Bounds on Be₃¹⁰⁺ (line, R = 0.8 bohr) carried over from other molecules

Two electrons move in the continuum around fixed nuclei: Be(1), Be(2) and Be(3) lie on a line in that order, with spacing R, where R = 0.8. In atomic units Ĥ = h₁ + h₂ + 1/r₁₂, with h = −∇²/2 − 4/r_Be(1) − 4/r_Be(2) − 4/r_Be(3). Energies omit the nuclear repulsion, 2·16/0.8 + 16/1.6 = 50. The point group is D∞h, of whose rotations about the z axis only multiples of 45° are used to sort the states. How well do certified results for other charges and sizes bound the energy E of its lowest singlet and triplet, with no new integral?

Bounds are rounded outwards (lower ones down, upper ones up), with L/κ and its weighted sum rounded down and the cost of missing charge up. Percentages come from the printed numbers.

Let another molecule have the certified lower bound L, and fit on some of these centres when enlarged κ times. Scaling gives κT − ΣZ/r + 1/r₁₂ ≥ L/κ with its charges Z, where T is the kinetic energy. Averaging over equivalent placings shares those charges out. From a library of solved molecules of comparable charge and size, a linear program picks some, with weights w that use no more repulsion than Ĥ has (Σw ≤ 1), and leave a share t = 1 − Σwκ ≥ 0 of T. If charges totalling z are missing once w is rounded down, they and tT are bounded like a hydrogenic atom, which costs z²/t for singlets and 5z²/(8t) for triplets. Then E is at least Σ wL/κ less that cost. Each row names a molecule, its charges and the centres that it is put on, and κ is the first two centres' distance here over that in the molecule (rounded up if irrational).

singlets of diatomics | L | κ | Z at Be(1) | Z at Be(2) | L/κ | w
B₂⁸⁺ (5, 5) on Be(1), Be(2) | −34.558 | 0.8/1 = 0.8 | 2.5 | 5 | −43.198 | 10/47
C₂¹⁰⁺ (6, 6) on Be(1), Be(2) | −50.861 | 0.8/0.8 = 1 | 3 | 6 | −50.861 | 23/47
C₂¹⁰⁺ (6, 6) on Be(1), Be(3) | −43.354 | 1.6/1.5 = 16/15 | 6 | 0 | −40.645 | 9/47
O₂¹⁴⁺ (8, 8) on Be(1), Be(3) | −76.025 | 1.6/1.25 = 1.28 | 8 | 0 | −59.395 | 5/47
weighted sum |  | 1 | 4 | 4 | −48.1822 | 1

No charge is missing, so E ≥ −48.1822.

singlets of up to three centres | L | κ | Z at Be(1) | Z at Be(2) | L/κ | w
Li₃⁷⁺ (3, 3, 3) on Be(1), Be(2), Be(3) | −15.872 | 0.8/1.5 = 8/15 | 3 | 3 | −29.760 | 0.25
B₃¹³⁺ (5, 5, 5) on Be(1), Be(2), Be(3) | −57.240 | 0.8/0.6 = 4/3 | 5 | 5 | −42.930 | 0.65
weighted sum |  | 1 | 4 | 4 | −35.3445 | 0.9

No charge is missing, so E ≥ −35.3445. From above, the library's best singlet trial function for this shape, that of C₃¹⁶⁺ (6, 6, 6) on Be(1), Be(2), Be(3), with κ = 1.6, has T ≤ 33.294, 1/r₁₂ ≤ 2.990 and Σ1/r ≥ 4.916 at Be(1)/Be(3) and 10.050 at Be(2), so E ≤ 33.294/1.6² + (2.990 − 8·4.916 − 4·10.050)/1.6 ≤ −34.830.

triplets of diatomics | L | κ | Z at Be(1) | Z at Be(2) | L/κ | w
BeLi⁵⁺ (4, 3) on Be(2), Be(1) | −17.246 | 0.8/1.25 = 0.64 | 1.5 | 4 | −26.947 | 0.25
C₂¹⁰⁺ (6, 6) on Be(1), Be(2) | −49.728 | 0.8/0.8 = 1 | 3 | 6 | −49.728 | 0.437
O₂¹⁴⁺ (8, 8) on Be(1), Be(2) | −88.981 | 0.8/0.6 = 4/3 | 4 | 8 | −66.736 | 0.046
O₂¹⁴⁺ (8, 8) on Be(1), Be(3) | −76.024 | 1.6/1.25 = 1.28 | 8 | 0 | −59.394 | 0.265
weighted sum |  | 14963/15000 | 3.99 | 3.99 | −47.2772 | 0.998

With z = 2·0.01 + 0.01 and t = 37/15000, E ≥ −47.2772 − 0.2281 = −47.5053.

triplets of up to three centres | L | κ | Z at Be(1) | Z at Be(2) | L/κ | w
Li₃⁷⁺ (3, 3, 3) on Be(1), Be(2), Be(3) | −15.531 | 0.8/1.5 = 8/15 | 3 | 3 | −29.121 | 0.25
B₃¹³⁺ (5, 5, 5) on Be(1), Be(2), Be(3) | −53.552 | 0.8/0.6 = 4/3 | 5 | 5 | −40.164 | 0.65
weighted sum |  | 1 | 4 | 4 | −33.3869 | 0.9

No charge is missing, so E ≥ −33.3869. From above, the library's best triplet trial function for this shape, that of B₃¹³⁺ (5, 5, 5) on Be(1), Be(2), Be(3), with κ = 4/3, has T ≤ 26.120, 1/r₁₂ ≤ 1.374 and Σ1/r ≥ 5.062 at Be(1)/Be(3) and 6.084 at Be(2), so E ≤ 26.120/(4/3)² + (1.374 − 8·5.062 − 4·6.084)/(4/3) ≤ −32.901.

Solving this system directly shows the losses. In brackets is each bound's distance from the direct upper bound, relative to the ionization energy (the ion's ground energy, from a separate trial function, less this level's upper bound: −18.437 + 34.875 = 16.438 for ¹Σg⁺, −18.437 + 32.950 = 14.513 for ³Σu⁺):

spin | direct enclosure | direct, without electron repulsion | carried lower bounds | carried upper bound
singlet | [−34.8759296, −34.8758756] | −36.886 (12%) | −48.1822 (81%), −35.3445 (2.9%) | −34.830 (0.28%)
triplet | [−32.9502907, −32.9502453] | −34.028 (7.4%) | −47.5053 (100%), −33.3869 (3.0%) | −32.901 (0.34%)

The carried bounds alone put the triplet at least 1.4431 above the singlet.